The ground-state spin of spins 1/2 on a square prism with all its sides capped

All 12 sites have spin s = 1/2. H = Σ J Sᵢ·Sⱼ over 28 bonds:
J = 4 on 1–5, 1–9, 1–12, 2–6, 2–9, 2–10, 3–7, 3–10, 3–11, 4–8, 4–11, 4–12, 5–9, 5–12, 6–9, 6–10, 7–10, 7–11, 8–11, 8–12
J = 1 on 1–2, 1–4, 2–3, 3–4, 5–6, 5–8, 6–7, 7–8
Without diagonalizing, which total spin from 0 to 6 has the least energy E(S)? M is the total Sᶻ.

Bounds are rounded outwards (lower ones down, upper ones up). Differences and the percentage come from the printed bounds.

Lieb–Mattis fails on the loop 1–2–9–1, with its 3 antiferromagnetic bonds. A best collinear state turns 9, 10, 11, 12 down and frustrates 12 bonds, for an energy −22 + 2×6 = −10 and |M| = 2.

S(A) sums the spins on the sites A, and a ⊗ b → c gives the sizes of two spins and of their sum. In a coupled state Sᵢ acts as gᵢS(A) (projection theorem), with g = 1 at first. Joining A to B adds the energy K times the product S(A)·S(B), where K = Σ J gᵢgⱼ over the bonds between them:
  Align S(2,6) to 1: g = 1/2, inner bonds 4×0.25 = 1.
  Align S(4,8) to 1: g = 1/2, inner bonds 4×0.25 = 1.
  Align S(9,10) to 1: g = 1/2.
  Align S(11,12) to 1: g = 1/2.
  S₃ with S₇, 1/2 ⊗ 1/2 → 0: product (0 − 0.75 − 0.75)/2 = −0.75, K = 4, energy −3.
  S(4,8) with S(11,12), 1 ⊗ 1 → 0: product (0 − 2 − 2)/2 = −2, K = 4×4×(1/2)×(1/2) = 4, energy −8.
  S(2,6) with S(9,10), 1 ⊗ 1 → 0: product (0 − 2 − 2)/2 = −2, K = 4×4×(1/2)×(1/2) = 4, energy −8.
  S₁ with S₅, 1/2 ⊗ 1/2 → 0: product (0 − 0.75 − 0.75)/2 = −0.75, K = 4, energy −3.
So min E ≤ 2×1 − 2×3 − 2×8 = −20, with S = 0. A matrix-product state certifies E(0) ≤ −20.477. Any sector with a lower bound above that is out.

Split H − 12M into solvable pieces and their symmetry images, whose minima add up to a lower bound. M′ is a piece's own M:
  −S₁·S₂ is least at 1/2 ⊗ 1/2 → 1: −0.25; likewise S₁·S₄, S₂·S₃, S₃·S₄, S₅·S₆, S₅·S₈, S₆·S₇ and S₇·S₈
  S(1,2,9)² − 3M′ is least at spin 1/2: 0.75 − 3×(1/2) = −0.75 [8 images]
  S(1,5,9)² − 3M′ is least at spin 1/2: 0.75 − 3×(1/2) = −0.75 [8 images]
Bonds in several pieces get their full J: 2 − 1 = 1 on 1–2; 2×2 = 4 on 1–5, 1–9 (and bonds equivalent by symmetry). The pieces' fields total 4×3 = 12 on every site. Subtract the squares' s(s+1) terms, 36. The sum is −8×0.25 − 8×0.75 − 8×0.75 − 36 = −50, so at M = S, E(S) ≥ −50 + 12S. That reaches −20.477 at S ≈ 2.46, and excludes S ≥ 3.

A moment bound minimizes ⟨H⟩ requiring only ⟨O†O⟩ ≥ 0 for spin polynomials O of a given degree (at degree 3, scalars and vectors on connected sites), and that S² acts as S(S+1) in the moments used. Optimality adds two facts about a sector's lowest state: ⟨[H, Sᵢ·Sⱼ×Sₖ]⟩ = 0, and ⟨[O, [H, O]]⟩ ≥ 0 for O = Σ c Sᵢ·Sⱼ. Certified bounds on E(S) (costs are for S = 0), with a dash where one wasn't run:
S | multiplets | degree 1 (9 moments, <0.1 s) ≥ | degree 2 (131, 0.1 s) ≥ | + optimality (131, 0.2 s) ≥ | + degree 3 (861, 2 s) ≥ | trial ≤
0 | 132 | −33.001 | −20.905 | −20.818 | −20.496 | −20.477
1 | 297 | −33.950 | −20.121 | −20.035 | −19.534 | −19.418
2 | 275 | −32.743 | −17.859 | – | – | –
The spins not listed are already excluded.

Degree 1 removes none; degree 2 removes S = 1 and 2. E(0) is enclosed to 0.019 (0.093% of 20.477). So the ground state has S = 0, and not the collinear 2. The lowest level of another spin lies between −19.534 + 20.477 = 0.943 and −19.418 + 20.496 = 1.078 higher. In H − hM, no higher spin crosses before h = 0.943.

Uncertified, symmetrized ⟨Sᵢ·Sⱼ⟩ at S = 0 in the last relaxation (trial state in brackets), for one bond of each symmetry class: −0.11 (−0.10) on 1–2, −0.25 (−0.25) on 1–5, −0.24 (−0.24) on 1–9.